Using the spin of an open shell in a 2-RDM bound: 7 electrons in 6 orbitals of the radical cation of nitrous oxide with its N1–N2 bond stretched to 1.60 Å

N₂O⁺, the radical cation of nitrous oxide (SMILES [N-]=[N+]=O, with its heavy atoms numbered from the left), with its N1–N2 bond stretched from 1.13 to 1.60 Å. It lies along z. Bond lengths in Å: N2–O 1.12. We keep 7 electrons in 6 localized ROHF/6-31G orbitals of the doublet, and freeze the other 14. Filled in the mean field: 1 = πy(N2–O), 2 = πx(N2–O), 3 = px(N1). Half filled: 4 = py(N1) + py(N2) − py(O). Empty: 5 = πx*(N2–O), 6 = πy*(N1–N2).

H = Σ h_pq E_pq + ½ Σ (pq|rs)(E_pq E_rs − δ_qr E_ps), where E_pq = a_p†a_q + b_p†b_q, and a and b annihilate up and down electrons. Our bounds are for this finite model, defined by these rounded integrals, with h_pq = h_qp, (pq|rs) = (qp|rs) = (rs|pq) and all others zero. Repulsion integrals under 4 were replaced by their mean field. All energies are in millihartree.
h11 = −3676, h22 = −3679, h33 = −2841, h44 = −3227, h55 = −3307, h66 = −2893, h14 = 100, h16 = 42, h23 = −36, h25 = 32, h35 = −139, h46 = 192
(11|11) = 589, (11|22) = 554, (11|33) = 253, (11|44) = 513, (11|55) = 540, (11|66) = 326, (22|22) = 618, (22|33) = 238, (22|44) = 483, (22|55) = 578, (22|66) = 299, (33|33) = 691, (33|44) = 325, (33|55) = 299, (33|66) = 567, (44|44) = 480, (44|55) = 487, (44|66) = 382, (55|55) = 610, (55|66) = 354, (66|66) = 588
(12|12) = 23, (14|14) = 167, (15|15) = 18, (16|16) = 47, (23|23) = 6, (24|24) = 15, (25|25) = 188, (26|26) = 4, (34|34) = 8, (35|35) = 33, (36|36) = 28, (45|45) = 17, (46|46) = 125, (56|56) = 8
(11|14) = −54, (11|16) = −24, (11|25) = −28, (11|35) = 54, (11|46) = −139, (22|14) = −79, (22|16) = −8, (22|23) = −11, (22|25) = −72, (22|35) = 64, (22|46) = −129, (33|14) = 69, (33|16) = 13, (33|25) = 56, (33|35) = −91, (33|46) = 139, (44|14) = −32, (44|16) = −11, (44|25) = −17, (44|35) = 28, (44|46) = −78, (55|16) = −42, (55|23) = 7, (55|25) = 30, (55|35) = 58, (55|46) = −115, (66|14) = 69, (66|23) = 5, (66|25) = 56, (66|35) = −54, (66|46) = 107
(12|24) = −7, (12|34) = 4, (12|45) = 18, (12|56) = −10, (14|16) = −73, (14|23) = 25, (14|25) = 144, (14|35) = −12, (14|46) = 33, (15|24) = 16, (15|26) = −8, (15|56) = −4, (16|23) = −13, (16|25) = −67, (16|35) = −12, (16|46) = 27, (23|25) = 33, (24|26) = −7, (25|46) = 17, (34|36) = 13, (34|56) = −5, (35|46) = −54, (36|45) = −4, (36|56) = −6, (45|56) = −9

How cheaply can we narrow the window on the energy E of the lowest doublet, and how much comes from its spin alone? The variational 2-RDM (two-electron reduced density matrix) lower bound, or bootstrap, is a semidefinite program. Its unknowns are the one- and two-body moments (expectation values), and it minimizes ⟨H⟩ under conditions that the true state meets. The moments that it finds, the minimizer, need not be those of any state. They can be taken real, and averaged over spin rotations and the changes of orbitals' signs that leave H unchanged. For an open shell, averaging over rotations makes the program smaller but the bound weaker. We start with the sum rules ⟨N⟩ = 7, ⟨E_pq N⟩ = 7⟨E_pq⟩ and ⟨S²⟩ = ¾, and with ⟨O†O⟩ ≥ 0 for every O that removes two electrons (the P condition), adds two (Q) or moves one (G). Our plan from the start is to take the state with Sz = S in place of the average over rotations. In the first step we compare that with some cheap conditions, and then we set a target for the gap. At each later step we try further conditions, going on to larger ones, up to a limit, if none gains much. We shortlist them by their results, and from that list keep the cheapest that meets the target, or else the cheapest that gains at least two thirds as much as the best.

For orbital 1, say, α1 = a1†a1, β1 = b1†b1, α1′ = 1 − α1, n1 = E11, m1 = 2 − n1, q1 = n1 − 1, S1 is its spin, and z1, s1 and d1 project on zero, single and double occupation. A configuration lists the number of electrons in each orbital. The upper bound comes from a trial state, here the lowest doublet eigenvector, at −15330.60. Its main configurations, with their weights rounded down, are 221101 44.5%, 221200 42.2%, 111211 2.5%, 220012 1.6%, 201220 1.4%, 221002 1.4%. Numbers are computed in floating point unless they are called proved. Proved bounds are rounded outwards. Unproved energies and gains can be off by 1 in their last digit, as we round them so that they add up. Working uses the printed numbers, an expectation value given without working uses the unrounded moments, and a 0 may be a small number rounded.

Step 1. P, Q and G give −15377.87, which leaves a gap of 47.27. We show a few of the moments, rounded, in units of 10⁻³. We mostly pick ones that differ a lot from the trial state's, or that a test below depends on.
moment | meaning | trial state | minimizer
q3 | excess electrons in px(N1) | −2 | 256
q4 | excess electrons in orbital 4 | 456 | 55
z1 | πy(N2–O) empty | 5 | 36
m2n5 | holes in πx(N2–O) times electrons in πx*(N2–O) | 162 | 213
S1·S5 | spin correlation of πy(N2–O) and πx*(N2–O) | 5 | 20
S3·S5 | spin correlation of px(N1) and πx*(N2–O) | −9 | −201
E53 | an electron from px(N1) to πx*(N2–O) | 41 | 296
Against the trial state, the minimizer changes the terms of H that move no electrons by +20.6. Among the others, it saves most on moving an electron from px(N1) to πx*(N2–O) (−38.4), then two electrons from px(N1) and orbital 4 to πx*(N2–O) and πy*(N1–N2) (−34.0), then a pair from πy(N2–O) to orbital 4 (−21.7).

To find the numbered tests, we scan thousands of simple inequalities and equations at the minimizer, and pick a few that it breaks, favouring short ones with a large estimated gain.

(1) The spin of πx*(N2–O) can couple to πy(N2–O) only while that holds one electron, and S1·S5 is −¾ in a singlet and ¼ in a triplet. So S1·S5 ≤ ¼ s1.
⟨¼ s1 − S1·S5⟩ = ¼(31) − 20 = −12.25, which is impossible. The trial state gives 3.6.

(2) X = q3 + n5 − m2, the electrons in πx(N2–O), px(N1) and πx*(N2–O) less 3, takes integer values, so X² ≥ X.
⟨X⟩ = ⟨q3 + n5 − m2⟩ = 256 + 330 − 124 = 462
⟨X²⟩ = ⟨1 + m2 + n5 + 2 z2 − s3 + 2 d5 − 2 m2q3 − 2 m2n5 + 2 q3n5⟩ = 1000 + 124 + 330 + 2(40) − 729 + 2(37) − 2(18) − 2(213) + 2(−53) = 311
⟨½X(X − 1)⟩ = ½(311) − ½(462) = −75.5, which is impossible. The trial state gives 3.5.

(3) An odd number of electrons in πy(N2–O) and πx(N2–O) leaves a net spin. With Y = m1 + m2 − 2 q3 − 2 n5 + 1 and T = S1 + S2, Y + 2Tz is odd, so its square is at least 1, and averaging over rotations gives 3Y² + 4T² ≥ 3.
⟨Y²⟩ = ⟨5 + 3 m1 + 3 m2 − 4 q3 + 2 z1 + 2 z2 − 4 s3 + 8 d5 + 2 m1m2 − 4 m1q3 − 4 m1n5 − 4 m2q3 − 4 m2n5 + 8 q3n5⟩ = 5000 + 3(102) + 3(124) − 4(256) + 2(36) + 2(40) − 4(729) + 8(37) + 2(51) − 4(25) − 4(103) − 4(18) − 4(213) + 8(−53) = 428
⟨T²⟩ = ⟨¾ s1 + ¾ s2 + 2 S1·S2⟩ = ¾(31) + ¾(43) + 2(−16) = 23.5
⟨3Y² + 4T² − 3⟩ = 3(428) + 4(23.5) − 3000 = −1622, which is impossible. The trial state gives 315. Mixing in 1622/1937 ≈ 84% of the trial state would repair it, so alone it can close at most that much of the gap.

Erdahl's T1 condition is ⟨O†O + OO†⟩ ≥ 0 for any sum O of products of three annihilators. The three-body terms cancel. T2 is like T1, but for products of a creator followed by two annihilators. T2′ extends T2 by letting each of its two squares add its own single annihilators, on any of the same orbitals, to O. Braces limit O to some orbitals. Three sets in braces give the orbitals for each of O's three factors. We can ask that a few orbitals have a positive reduced density matrix, with only the electron numbers and spins that the other orbitals can complete. Its higher moments are new unknowns, shared with any other condition on those orbitals.
A condition's cost is its number of Lagrange multipliers: one for an equation or inequality, and r(r + 1)/2 for each spin block with r rows, which makes 2034 for P, Q and G. Its least eigenvalue is that of its matrix at the current minimizer, in the moments' units, with a row for each distinct product of operators. Its gain is the rise in the bound when we add it and solve again. A density matrix has a row for each allowed state. Higher moments are chosen to make the least eigenvalue as large as possible, even where kept conditions share them.
Instead of averaging over rotations, we can take the member |ψ⟩ of the multiplet with Sz = S. Its up and down moments are then separate unknowns, the sum rules say that N↑ − 4, N↓ − 3 and S₊ = Σ a_p†b_p annihilate it, and each block has one change in Sz instead of one spin.
To search for good orbitals for a type of condition, we estimate the gains of many choices, solve with up to three of the most promising, and list the best. Other candidates may just take the orbitals of a numbered test. In all we solve with 16 conditions, and list 8.
condition | cost | least eigenvalue | gain
(3) alone | 1 | – | 2.11
density matrix of {1,5} | 15 | −6.2 | 0.70
T2′ on {1,5} | 81 | −15 | 0.41
density matrix of {1,3,5} | 104 | −2.6 | 1.73
density matrix of {2,3,5} | 104 | −2.8 | 4.80
T1 on {3,5}{3,5}{2,4,5,6} | 111 | −41 | 4.07
T2 on {2,3,5}†{1,4,6}{1,4,6} | 423 | −39 | 3.16
P, Q and G for Sz = S | 5772 | – | 13.42
Taking Sz = S gains most in this table, but we put a low cap on the others' cost. Adding all of T1 instead would gain 18.01 at a cost of 2695. As planned, we take Sz = S from now on, and the gap falls to 33.85. We set a target of 3.

Step 2.
moment | meaning | trial state | minimizer
q4 | excess electrons in orbital 4 | 456 | 35
q4n6 | excess electrons in orbital 4 times electrons in πy*(N1–N2) | −26 | −250
α3 − β3 | spin density of px(N1) | 878 | 521
α4 − β4 | spin density of orbital 4 | −134 | 139
E53 | an electron from px(N1) to πx*(N2–O) | 41 | 261

(4) X = β4 + β6 − β1′ takes integer values, so X(X − 1) ≥ 0.
⟨½X(X − 1)⟩ = ⟨β1′ − β1′β4 − β1′β6 + β4β6⟩ = 56 − 49 − 40 + 1 = −32, which is impossible. The trial state gives 0.6.

(5) In a doublet, the spins of px(N1) and πx*(N2–O) are correlated equally along every axis, since S3·S5 − 3 S3z S5z has spin 2, which can't couple ½ to ½.
⟨S3·S5 − 3 S3z S5z⟩ = ⟨−½ α3α5 + ½ β3α5 + ½ α3β5 − a3†b5†b3a5 − ½ β3β5⟩ = −½(62) + ½(95) + ½(169) − 119 − ½(2) = −19, which is impossible.

Spin-resolved P, Q and G count only the part of O|ψ⟩ whose spin equals its Sz = M ≥ 0. With O′ = [S₊, O] and O″ = [S₊, O′], its squared norm is ⟨O†O⟩ − ⟨O′†O′⟩/(2M + 2) + ⟨O″†O″⟩/(2(2M + 2)(2M + 3)). The quadrupole sum rules say that all two-body operators of spin 2 have zero expectation in a doublet.
We solve with 18 conditions, and list 12.
condition | cost | least eigenvalue | gain
T2′ on {1}†{1}{5} | 58 | −21 | 0.82
T1 on {1,4,6} | 92 | −32 | 3.09
T2 on {1,5} | 116 | −22 | 0.85
quadrupole sum rules | 120 | – | 2.81
density matrix of {1,2,5} | 218 | – | 2.43
density matrix of {1,4,6} | 218 | – | 3.72
T1 on {2,3,5,6} | 620 | −32 | 3.25
T2′ on {1,2,4}†{5}{1,2} | 744 | −25 | 1.19
spin-resolved P | 786 | −0.94 | 0.02
spin-resolved Q | 786 | −18 | 0.54
density matrices of {1,2,5}, {1,3,5}, {1,4,5} and {2,3,5} | 872 | – | 5.76
spin-resolved G | 3294 | −15 | 1.19
We keep the density matrices of {1,2,5}, {1,3,5}, {1,4,5} and {2,3,5}, and the gap falls to 28.09.

Step 3.
moment | meaning | trial state | minimizer
q3 | excess electrons in px(N1) | −2 | 226
q4 | excess electrons in orbital 4 | 456 | 62
α3 − β3 | spin density of px(N1) | 878 | 589
α4 − β4 | spin density of orbital 4 | −134 | 105
E53 | an electron from px(N1) to πx*(N2–O) | 41 | 240

(6) In a doublet, the spins of px(N1) and πy*(N1–N2) are correlated equally along every axis, since S3·S6 − 3 S3z S6z has spin 2, which can't couple ½ to ½.
⟨S3·S6 − 3 S3z S6z⟩ = ⟨−½ α3α6 + ½ β3α6 + ½ α3β6 − a3†b6†b3a6 − ½ β3β6⟩ = −½(406) + ½(143) + ½(121) − (−61) − ½(22) = −21, which is impossible.

The Brillouin conditions are ⟨[H, E_pq]⟩ = 0, which holds in any eigenstate.
We solve with 20 conditions, and list 12. From a long list like this one we also drop some at random, but never the best of all.
condition | cost | least eigenvalue | gain
Brillouin conditions | 15 | – | 0.01
quadrupole sum rules | 120 | – | 0.99
density matrix of {1,4,6} | 218 | – | 0.76
density matrix of {3,4,6} | 218 | – | 4.55
spin-resolved Q | 786 | −12 | 0.41
spin-resolved P | 786 | −5.0 | 0.03
T2′ on {4,6}†{3}{3,4,5,6} | 854 | −20 | 0.95
density matrices of {1,4,6}, {2,4,6}, {3,4,6} and {3,5,6} | 872 | – | 6.06
T2′ on {2,3,5}†{1,4,6}{1,4,6} | 2442 | −28 | 3.21
T1 on {2,3,4,5,6} | 2660 | −30 | 6.54
spin-resolved G | 3294 | −19 | 1.18
T2 on {2,3,4,5,6}†{1,4,6}{1,4,6} | 3900 | −27 | 3.38
We keep the density matrix of {3,4,6}, and the gap falls to 23.54.

Step 4.
moment | meaning | trial state | minimizer
q4 | excess electrons in orbital 4 | 456 | 83
q4n6 | excess electrons in orbital 4 times electrons in πy*(N1–N2) | −26 | −206
α3 − β3 | spin density of px(N1) | 878 | 585
α4 − β4 | spin density of orbital 4 | −134 | 103
E53 | an electron from px(N1) to πx*(N2–O) | 41 | 229
Against the trial state, the minimizer changes the terms of H that move no electrons by +11.0. Among the others, it saves most on moving an electron from px(N1) to πx*(N2–O) (−38.6), then a pair from πy(N2–O) to orbital 4 (−21.4), then two electrons from px(N1) and orbital 4 to πx*(N2–O) and πy*(N1–N2) (−16.2).

(7) This tests the amplitude for moving two electrons from πx(N2–O) and orbital 4 to πy(N2–O) and πx*(N2–O) with the T1 operators u = b2b4b6, v = b1b5b6, w = b1b3b4 and x = b1b4b5, writing (u,v) for ⟨u†v + vu†⟩.
(u,u) = ⟨β2β4β6 + β2′β4′β6′⟩ = ⟨β2′ − β2′β4 − β2′β6 + β4β6⟩ = 71 − 47 − 29 + 9 = 4
(v,v) = ⟨β1β5β6 + β1′β5′β6′⟩ = ⟨β1′ − β1′β5 − β1′β6 + β5β6⟩ = 50 − 21 − 26 + 29 = 32
(w,w) = ⟨β1β3β4 + β1′β3′β4′⟩ = ⟨β1′ − β1′β3 − β1′β4 + β3β4⟩ = 50 − 33 − 33 + 35 = 19
(x,x) = ⟨β1β4β5 + β1′β4′β5′⟩ = ⟨β1′ − β1′β4 − β1′β5 + β4β5⟩ = 50 − 33 − 21 + 36 = 32
(u,v) = ⟨b1†b5†b4b2⟩ = −22
(u,w) = ⟨−b2†b6†b3b1⟩ = 0
(u,x) = ⟨b2†b6†b5b1⟩ = 17
(v,w) = ⟨b5†b6†b4b3⟩ = 23
(v,x) = ⟨b6†b4β1′ − b6†b4β5⟩ = −15 − (−3) = −12
(w,x) = ⟨b5†b3β1′ − b5†b3β4⟩ = 5 − 16 = −11
For O = 4u + 3v − 2w − x, (O,O) = 16(4) + 9(32) + 4(19) + 32 + 24(−22) − 16(0) − 8(17) − 12(23) − 6(−12) + 4(−11) = −452, which is impossible. The trial state gives 97.

We solve with 15 conditions, and list 12.
condition | cost | least eigenvalue | gain
(7) with any coefficients | 10 | −16 | 0.81
Brillouin conditions | 15 | – | 0.63
quadrupole sum rules | 120 | – | 1.05
density matrix of {3,5,6} | 218 | – | 0.72
T1 on {3,4,5,6} | 620 | −19 | 1.14
spin-resolved P | 786 | −2.7 | 0.03
spin-resolved Q | 786 | −6.6 | 0.24
density matrices of {1,4,6}, {2,4,6}, {3,4,5} and {3,5,6} | 872 | – | 1.52
T2 on {1,4,6} | 1422 | −3.8 | 0.05
spin-resolved G | 3294 | −18 | 0.88
all of T1 | 8610 | −30 | 9.92
T2′ on {1,3,4,5,6}†{3,4,6}{3,4,5,6} | 14270 | −33 | 3.87
The last addition has raised the gain of the Brillouin conditions from 0.01 to 0.63. We keep all of T1, and the gap falls to 13.62.

Step 5.
moment | meaning | trial state | minimizer
q4 | excess electrons in orbital 4 | 456 | 122
α3 − β3 | spin density of px(N1) | 878 | 626
α4 − β4 | spin density of orbital 4 | −134 | 71
S3·S5 | spin correlation of px(N1) and πx*(N2–O) | −9 | −133
E53 | an electron from px(N1) to πx*(N2–O) | 41 | 218

(8) In a doublet, the spins of px(N1) and orbital 4 are correlated equally along every axis, since 3 S3z S4z − S3·S4 has spin 2, which can't couple ½ to ½.
⟨3 S3z S4z − S3·S4⟩ = ⟨½ α3α4 − ½ β3α4 − ½ α3β4 + a3†b4†b3a4 + ½ β3β4⟩ = ½(546) − ½(179) − ½(519) + 54 + ½(30) = −7, which is impossible.

We solve with 11 conditions, and list 10.
condition | cost | least eigenvalue | gain
quadrupole sum rules | 120 | – | 0.81
spin-resolved Q | 786 | −6.7 | 0.08
spin-resolved P | 786 | 4.4 | 0.00
density matrices of {1,2,3}, {1,2,4}, {1,2,6} and {1,3,4} | 872 | – | 0.00
T2 on {1,2,3} | 1422 | 5.9 | 0.00
spin-resolved G | 3294 | −12 | 0.69
T2′ on {1,2,3,4,5}†{1,4,6}{1,2,4,6} | 14736 | −6.6 | 0.58
T2 on {1,3,4,5,6}†{3,4,5,6}{1,3,4,5,6} | 31620 | −8.3 | 0.83
T2 on {1,3,4,5,6} | 33350 | −8.3 | 0.94
all of T2 | 102132 | −13 | 8.39
We keep all of T2, and the gap falls to 5.23.

We stop here, as the conditions have grown too costly.

The bound falls short of the target. All three spin-resolved conditions and the quadrupole sum rules, in place of our additions, would leave 28.83. Leaving out each addition in turn would lose 0.18, 0.22, 0.67 and 8.39. For comparison, P, Q and G for Sz = S would leave 14.70 with all of T1 at a cost of 8610, or 7.50 with all of T2′ at a cost of 109632.

For the conditions that we kept, the Lagrange multipliers write H as a constant plus terms with nonnegative expectation values (a sum-of-squares certificate, too long to print). Rounding them and the trial state, checking in exact arithmetic and rounding the result outwards proves −15335.84 ≤ E ≤ −15330.59.
Evaluating the certificate in the trial state shows where the remaining gap is, rounded so as to add up: 0.08 in Q, 1.79 in G, 0.10 in the density matrices of {1,2,5}, {1,3,5}, {1,4,5} and {2,3,5}, 0.50 in the density matrix of {3,4,6}, 0.38 in all of T1 and 2.38 in all of T2. The other condition has under 0.01.